5 fermions (4 up, 1 down) with Coulomb and harmonic forces in 3D

In the 3D continuum (ħ = 1), 5 fermions (4 up, 1 down) have H = Σ pᵢ²/2 + Σ (−1/rᵢⱼ + 2rᵢⱼ²), with 10 pairs. Bound the lowest energy E at zero total momentum.

Final and intermediate bounds are rounded outwards (lower ones down, upper ones up), with their coefficients rounded in the safe direction. Gaps come from the printed numbers.

1. Hall and Post's identity. At zero total momentum Σ pᵢ² = Σ (pᵢ − pⱼ)²/5, so H is 2/5 of a sum over pairs of h = −∇² − 5/(2r) + 5r². Total spin at least 3/2 makes at least 3·5·3/8 + 15/8 = 15/2 of the 10 pairs triplets on average, and those are odd in r. Odd levels lie higher, so that least number is the worst case.

2. A Coulomb envelope. Positive powers of r are convex in 1/r, so they lie above their tangents, and −∇² − g/r ≥ −g²/(2ℓ + 2)² at angular momentum ℓ.
Touching at r = 0.5, h ≥ −∇² + 3.75 − 3.75/r ≥ 3.75 − 3.75²/4 ≥ 0.234 for even pairs.
Touching at r = 0.87, h ≥ −∇² + 11.3535 − 9.08503/r ≥ 11.3535 − 9.08503²/16 ≥ 6.194 for odd pairs.
So E ≥ 0.234 + 3·6.194 ≥ 18.81.

3. Local energies. If φu > 0 and Q = r(h − ε)(φu)/φ ≥ 0, then h ≥ ε at that angular momentum, by Barta's inequality. The polynomial u is the series solution of Q = 0, cut off and rounded down.
Even pairs are lowest at ℓ = 0.
ε = 1.5, φ = exp(−2r − 0.55r²): Q = −ru″ − (2 − 4r − 2.2r²)u′ + (1.5 − 2.2r − 4.4r² + 3.79r³)u.
Then u = 1 + 0.75r gives Q ≥ 1.92r − 4.4r² + 0.49r³ + 2.84r⁴ ≥ r(r − 0.664)²(4.261 + 2.84r), term by term.
ε = 1.78, φ = exp(−1.9r − 0.89r²): Q = −ru″ − (2 − 3.8r − 3.56r²)u′ + (1.3 − 0.05r − 6.764r² + 1.8316r³)u.
Then u = 1 + 0.65r + 0.5441r² gives Q ≥ 0.0004r + 0.35999r² + 1.2817r³ − 2.4898r⁴ + 0.99657r⁵ ≥ r²(r − 1.348)²(0.19695 + 0.99657r), term by term.
ε = 1.85, φ = exp(−1.9r − 0.89r²): Q = −ru″ − (2 − 3.8r − 3.56r²)u′ + (1.3 − 0.12r − 6.764r² + 1.8316r³)u.
Then u = 1 + 0.65r + 0.5325r² + 0.01760r³ gives Q ≥ 0.00005r² + 1.3860r³ − 2.2255r⁴ + 0.85628r⁵ + 0.032236r⁶ ≥ r³(r − 1.217)²(0.93474 + 0.032236r), term by term.
Odd pairs are lowest at ℓ = 1.
ε = 8.07, φ = r·exp(−1.1r − 0.89r²): Q = −ru″ − (4 − 2.2r − 3.56r²)u′ + (1.9 − 0.38r − 3.916r² + 1.8316r³)u.
Then u = 1 + 0.475r gives Q ≥ 1.567r − 2.406r² − 0.0285r³ + 0.8700r⁴ ≥ r(r − 0.9712)²(1.6613 + 0.8700r), term by term.
ε = 8.15, φ = r·exp(−1.5r − 0.89r²): Q = −ru″ − (4 − 3r − 3.56r²)u′ + (3.5 − 1.5r − 5.34r² + 1.8316r³)u.
Then u = 1 + 0.875r + 0.418r² gives Q ≥ 0.0075r + 0.4335r² − 0.4918r³ − 0.6295r⁴ + 0.7656r⁵ ≥ r²(r − 0.82)²(0.626 + 0.7656r), term by term.
ε = 8.21, φ = r·exp(−1.9r − 0.89r²): Q = −ru″ − (4 − 3.8r − 3.56r²)u′ + (5.1 − 2.92r − 6.764r² + 1.8316r³)u.
Then u = 1 + 1.275r + 0.8427r² + 0.2641r³ gives Q ≥ 0.0005r + 0.00049r² + 1.1044r³ − 1.3154r⁴ − 0.24289r⁵ + 0.48372r⁶ ≥ r³(r − 1.135)²(0.85515 + 0.48372r), term by term.
The first polynomials give E ≥ 1.5 + 3·8.07 = 25.71, and the last E ≥ 1.85 + 3·8.21 = 26.48.

4. A trial state. Fill the unit oscillator's orbitals, labelled by Cartesian quanta: (0,0,0) (1,0,0) (0,1,0) (0,0,1) for spin up; (0,0,0) for spin down. The pair distribution follows from the form factors ⟨a|e^(ik·r)|b⟩, quoted without e^(−x/2), where x = k²/2. Each mode contributes the Laguerre polynomial Lₙ(y) on the diagonal, and the squared modulus (m!/n!)y^(n−m)[Lₘ^(n−m)(y)]² between m < n quanta, with y half the square of that component of k. The squared form factors between different orbitals average to x/3 for (0,0,0)(1,0,0), (0,0,0)(0,1,0), (0,0,0)(0,0,1); x²/15 for (1,0,0)(0,1,0), (1,0,0)(0,0,1), (0,1,0)(0,0,1).
Averaged over directions, the square of the diagonal form factors' sum is 25 − 10x + x².
Exchange removes the sum of all squared moduli, 4 + x² (spin up) and 1 (spin down).
Halving the rest, Σ⟨e^(ik·rᵢⱼ)⟩ = (10 − 5x)e^(−x). By Fourier transformation, xʲe^(−x) adds to ⟨rˢ⟩ the Gaussian's value times (−s/2)(1 − s/2)…(j − 1 − s/2).
In Σ⟨1/rᵢⱼ⟩ the powers of x count as 1, 1/2 times √(2/π), which gives (10 − 5/2)·√(2/π) ≥ 5.9841.
In Σ⟨rᵢⱼ²⟩ the powers of x count as 1, −1 times 3, which gives (10 + 5)·3 = 45.
No particle can lose a quantum, so the centre of mass is in its ground state, and the relative motion has the oscillator energy 3 + 6 = 9, half of it kinetic.

5. The upper bound. Stretching that state by t gives ⟨H⟩ ≤ 9/(2t²) − 5.9841/t + 90t². At t = 0.43, E ≤ 27.07.

Result: 26.48 ≤ E ≤ 27.07. Relative to the trial state's kinetic energy, (9/2)/0.43² ≈ 24.3, the gaps are 34.0% (Coulomb envelope), 5.6% (first polynomial) and 2.4% (last polynomial). The pair's numerical solution, which guided each ε, would give 26.66 (uncertified).

Second case. 5 fermions (4 up, 1 down) have H = Σ pᵢ²/2 + Σ (−1/rᵢⱼ + 8rᵢⱼ²), with 10 pairs.

1. Hall and Post's identity. At zero total momentum Σ pᵢ² = Σ (pᵢ − pⱼ)²/5, so H is 2/5 of a sum over pairs of h = −∇² − 5/(2r) + 20r². Total spin at least 3/2 makes at least 3·5·3/8 + 15/8 = 15/2 of the 10 pairs triplets on average, and those are odd in r.

2. A Coulomb envelope.
Touching at r = 0.4, h ≥ −∇² + 9.6 − 5.06/r ≥ 9.6 − 5.06²/4 ≥ 3.199 for even pairs.
Touching at r = 0.63, h ≥ −∇² + 23.814 − 12.50188/r ≥ 23.814 − 12.50188²/16 ≥ 14.045 for odd pairs.
So E ≥ 3.199 + 3·14.045 ≥ 45.33.

3. Local energies.
Even pairs are lowest at ℓ = 0.
ε = 6.4, φ = exp(−1.3r − 1.7r²): Q = −ru″ − (2 − 2.6r − 6.8r²)u′ + (0.1 + 2.11r − 8.84r² + 8.44r³)u.
Then u = 1 + 0.05r gives Q ≥ 2.24r − 8.40r² + 7.99r³ + 0.422r⁴ ≥ 0, as 8.40² ≤ 4·2.24·7.99.
ε = 6.80, φ = exp(−2.4r − 1.7r²): Q = −ru″ − (2 − 4.8r − 6.8r²)u′ + (2.3 − 2.36r − 16.32r² + 8.44r³)u.
Then u = 1 + 1.15r + 0.967r² gives Q ≥ 0.003r + 0.2933r² + 0.5410r³ − 6.076r⁴ + 8.161r⁵ ≥ r²(r − 0.45)²(1.26 + 8.161r), term by term.
ε = 6.85, φ = exp(−2.8r − 1.7r²): Q = −ru″ − (2 − 5.6r − 6.8r²)u′ + (3.1 − 4.49r − 19.04r² + 8.44r³)u.
Then u = 1 + 1.55r + 1.499r² + 0.4980r³ gives Q ≥ 0.001r + 0.0002r² + 2.4940r³ − 7.5358r⁴ + 3.1696r⁵ + 4.2031r⁶ ≥ r³(r − 0.562)²(7.893 + 4.2031r), term by term.
Odd pairs are lowest at ℓ = 1.
ε = 17.8, φ = r·exp(−1.6r − 1.7r²): Q = −ru″ − (4 − 3.2r − 6.8r²)u′ + (3.9 − 3.36r − 10.88r² + 8.44r³)u.
Then u = 1 + 0.975r gives Q ≥ 3.562r − 7.526r² − 2.168r³ + 8.229r⁴ ≥ r(r − 0.647)²(8.480 + 8.229r), term by term.
ε = 18.13, φ = r·exp(−2.8r − 1.7r²): Q = −ru″ − (4 − 5.6r − 6.8r²)u′ + (8.7 − 8.97r − 19.04r² + 8.44r³)u.
Then u = 1 + 2.175r + 2.213r² + 1.126r³ gives Q ≥ 0.0025r + 0.01095r² + 5.9871r³ − 10.909r⁴ − 2.7614r⁵ + 9.5034r⁶ ≥ r³(r − 0.73)²(11.1 + 9.5034r), term by term.
ε = 18.19, φ = r·exp(−3.4r − 1.7r²): Q = −ru″ − (4 − 6.8r − 6.8r²)u′ + (11.1 − 12.75r − 23.12r² + 8.44r³)u.
Then u = 1 + 2.775r + 3.692r² + 2.864r³ + 1.344r⁴ gives Q ≥ 0.0025r + 0.00915r² + 0.0042r³ + 11.446r⁴ − 15.635r⁵ − 6.9012r⁶ + 11.343r⁷ ≥ r⁴(r − 0.911)²(13.76 + 11.343r), term by term.
The first polynomials give E ≥ 6.4 + 3·17.8 = 59.8, and the last E ≥ 6.85 + 3·18.19 = 61.42.

4. A trial state. As in the last case.

5. The upper bound. Stretching that state by t gives ⟨H⟩ ≤ 9/(2t²) − 5.9841/t + 360t². At t = 0.315, E ≤ 62.08.

Result: 61.42 ≤ E ≤ 62.08. Relative to the trial state's kinetic energy, (9/2)/0.315² ≈ 45.4, the gaps are 36.9% (Coulomb envelope), 5.0% (first polynomial) and 1.5% (last polynomial). The pair's numerical solution would give 61.70 (uncertified).